Two fermions and an impurity in a one-dimensional trap

Two identical fermions A of mass 1 and an atom B of mass 6 move on a continuous line, each in a harmonic trap with ħ = ω = 1. Pairs repel by gδ(x − x′), with g(AB) = 0.5. E is the lowest level of even parity of the internal motion, without the centre of mass's ½.

Bounds are rounded outwards (lower ones down, upper ones up). Gaps come from the printed numbers.

In mass-scaled coordinates this is a plane oscillator, where a pair of reduced mass μ makes a δ line of strength γ = g√μ: 0.5√(6/7) = 0.46291 for AB. Each ordering fills a wedge of angle φ, with cos²φ = (1/2) × (6/7)/1² = 3/7 (49.107°) for AAB and cos²φ = (6/7) × (6/7)/6² = 1/49 (81.787°) for ABA. Free levels are 3, 5, 5, 7, 7, 7, 9, 9, …, and hard cores on all three pairs give 1 + 180°/49.107° in AAB, so 3 ≤ E ≤ 4.666.

In the free state with (1, 1) quanta along and across AA, √π V = 2 × 0.46291 × 36/49 ≈ 0.680, so first order estimates 3 + 0.680/√π = 3.384.

Weinstein weakens each line by letting it act on only n Hermite modes. With G their free resolvent, each negative eigenvalue of 1/γ + G(ε) is a level lifted above ε. Take ε = 3.11 and the mode exp(−x²/2), which leaves 2.61 for the motion across. On one line G = Γ(−1.055)/2Γ(−0.555) = −2.4866. Between lines √π G = Σⱼ C(2j, j) 4⁻ʲ cos²ʲφ/(2j + 1 − ε):
AB and the other AB: −1/2.11 − (1/98)/0.11 + (3/19208)/1.89 + 2.66×10⁻⁶/3.89 + 4.74×10⁻⁸/5.89 + …, so the whole series gives G = −0.3197.
On the normalized difference of the AB modes, 1/γ + G = 2.1602 − 2.4866 + 0.3197 ≈ −0.0067. Of one free level under 3.11, none can stay, so E ≥ 3.11. At 3.16, 0.783 lifts zero of one, too few.

Rayleigh–Ritz with polynomials in each wedge's polar coordinates gives upper bounds. Gaps are relative to the shift from 3, about 0.336.
n | trial functions | lower | upper | gap | time
1 | 3 | 3.11 | 4.00 | 265% | 50 ms
2 | 10 | 3.3356 | 3.3407 | 1.5% | 50 ms
4 | 36 | 3.3357853 | 3.3357904 | 0.0015% | 60 ms
8 | 78 | 3.33578909 | 3.33578930 | 6.3×10⁻⁵% | 70 ms
So 3.33578909 ≤ E ≤ 3.33578930.

The same methods enclose the other low levels of this symmetry.
level | free | bounds (lower at n = 8) | all cores hard
second | 5 | [5.021354, 5.021355] | 1 + 360°/81.787° ≈ 5.402 in ABA
third | 5 | [5.308379, 5.308380] | 3 + 180°/49.107° ≈ 6.665 in AAB
fourth | 7 | [7.018520, 7.018521] | 3 + 360°/81.787° ≈ 7.402 in ABA
fifth | 7 | [7.183535, 7.183536] | 1 + 360°/49.107° ≈ 8.331 in AAB
sixth | 7 | [7.291923, 7.291926] | 5 + 180°/49.107° ≈ 8.665 in AAB

Scaling all couplings:
g(AB) | lower at n = 16 | upper
0.05 | 3.0378615 | 3.0378616
0.25 | 3.1794100 | 3.1794101
1 | 3.5902807 | 3.5902808
5 | 4.3382139 | 4.3382144